A three-state model of the Ge–As spin correlation in GeAs⁻, bounded by hand

GeAs⁻ has a bond of 2.18 Å, with z pointing from Ge to As. Take the Coulomb Hamiltonian Ĥ of 10 electrons (56 more are frozen) in 8 orbitals: 13σ² 14σ² 15σ² 7π⁴ of Hartree–Fock (RHF) in aug-cc-pVDZ, and the 3 virtual combinations closest to the STO-3G space. A is the Ge–As spin correlation, the scalar product of the valence spins on the two atoms. Atomic orbitals are the valence STO-3G functions, projected on the active orbitals and Löwdin-orthogonalized.

Keep only the RHF determinant Φ and the normalized parts 7π² → 8π² of ĤΦ and 7π → 8π of AΦ. In that order, rounding defines a finite model. With rows separated by semicolons, the energy above Φ's, in 0.01 Eh, is
H = [0, 15, 0; 15, 66, −10; 0, −10, 37],
and A = −1.0545 + 0.01B, with
B = [0, 37, 22; 37, 21, 2; 22, 2, 27].
Enclose ⟨B⟩ in the lowest eigenvector ψ of H, whose eigenvalue is E₀. Bounds are rounded outwards.

The bounds on s² and 2sΔ, and the second proof's energy U, are rounded up before they are used. Widths and the percentage come from the printed numbers.

Without its first row and column, H has Gershgorin discs that start at 66 − 10 = 56 and 37 − 10 = 27. By interlacing, its second eigenvalue is at least β = 27. The discs of B give −59 ≤ B ≤ 60. A trial vector with mean energy U and variance σ² is within an angle of ψ whose sine s obeys s² ≤ σ²/(σ² + (β − U)²). If B has mean b and variance Δ² in it, splitting ψ along and across it gives b − 2sΔ − s²(b + 59) ≤ ⟨B⟩ ≤ b + 2sΔ + s²(60 − b).

Φ itself has U = b = 0, σ² = 15² = 225 and Δ² = 37² + 22² = 1853. So s² ≤ 225/(225 + 27²) ≈ 0.236, 2sΔ ≤ 41.9, and ⟨B⟩ lies in [−56, 57].

First-order perturbation theory gives (1, −15/66, 0/37), and 20 times that rounds to v = (20, −5, 0). Then v·v = 425, Hv = (−75, −30, 50) and Bv = (−185, 635, 430), so U = −1350/425 ≈ −3.1765, σ² = 9025/425 − U² ≈ 11.145, b = −6875/425 ≈ −16.176 and Δ² = 622350/425 − b² ≈ 1203. So s² ≤ 11.145/(11.145 + 30.176²) ≈ 0.0121, 2sΔ ≤ 7.63, and ⟨B⟩ lies in [−25, −7].

Correcting each entry but the first by its residual over H_ii − U gives (20, −5 + 45.9/69.2, −50/40.2), and 5 times that rounds to v = (100, −22, −6). Then v·v = 10520, Hv = (−330, 108, −2) and Bv = (−946, 3226, 1994), so U = −35364/10520 ≈ −3.361597, σ² = 120568/10520 − U² ≈ 0.16050, b = −177536/10520 ≈ −16.876 and Δ² = 15278028/10520 − b² ≈ 1167. So s² ≤ 0.16050/(0.16050 + 30.362²) ≈ 0.000175, 2sΔ ≤ 0.905, and ⟨B⟩ lies in [−17.8, −15.9].

Correcting each entry but the first by its residual over H_ii − U gives (100, −22 − 34/69.4, −6 + 22.2/40.4), and 5 times that rounds to v = (500, −112, −27). Then v·v = 263273, Hv = (−1680, 378, 121) and Bv = (−4738, 16094, 10047), so U = −885603/263273 ≈ −3.36382007, σ² = 2979925/263273 − U² ≈ 0.0034787, b = −4442797/263273 ≈ −16.875 and Δ² = 382407689/263273 − b² ≈ 1168. So s² ≤ 0.0034787/(0.0034787 + 30.364²) ≈ 3.78×10⁻⁶, 2sΔ ≤ 0.133, and ⟨B⟩ lies in [−17.01, −16.74].

A second proof needs no gap. If H + λB − L is positive, its mean in ψ gives λ⟨B⟩ ≥ L − E₀ ≥ L − U, with U = −3.36382 from the last v. Each L is just under the lowest eigenvalue of H + λB, found numerically, at the best of 12 round λ of each sign. For λ = 0.002 and L = −3.39791 that matrix is [3.39791, 15.074, 0.044; 15.074, 69.43991, −9.996; 0.044, −9.996, 40.45191]. Eliminating from the last row up, exactly but shown rounded, leaves [3.397862, 15.084873; 15.084873, 66.969816], and finally 3.397862 − 15.084873²/66.969816 ≈ 1×10⁻⁵. All pivots are positive, so ⟨B⟩ ≥ (−3.39791 + 3.36382)/0.002 = −17.045.

For λ = −0.002 and L = −3.33012 that matrix is [3.33012, 14.926, −0.044; 14.926, 69.28812, −10.004; −0.044, −10.004, 40.27612]. Eliminating from the last row up, exactly but shown rounded, leaves [3.330072, 14.915071; 14.915071, 66.803273], and finally 3.330072 − 14.915071²/66.803273 ≈ 5×10⁻⁶. All pivots are positive, so ⟨B⟩ ≤ (−3.33012 + 3.36382)/(−0.002) = −16.85.

The second proof's interval is 1.4 times narrower than the first proof's best. Together they put ⟨B⟩ in [−17.01, −16.85], and this model's ⟨A⟩ in [−1.2246, −1.223]. Diagonalization (uncertified) gives E₀ = −3.36391, a second eigenvalue of 34.4 against β = 27, and ⟨B⟩ = −16.946, of whose size the width is 0.94%. With all ¹A₁ states of these orbitals, ⟨A⟩ would be −1.354; the bounds cover neither the truncation nor the rounding.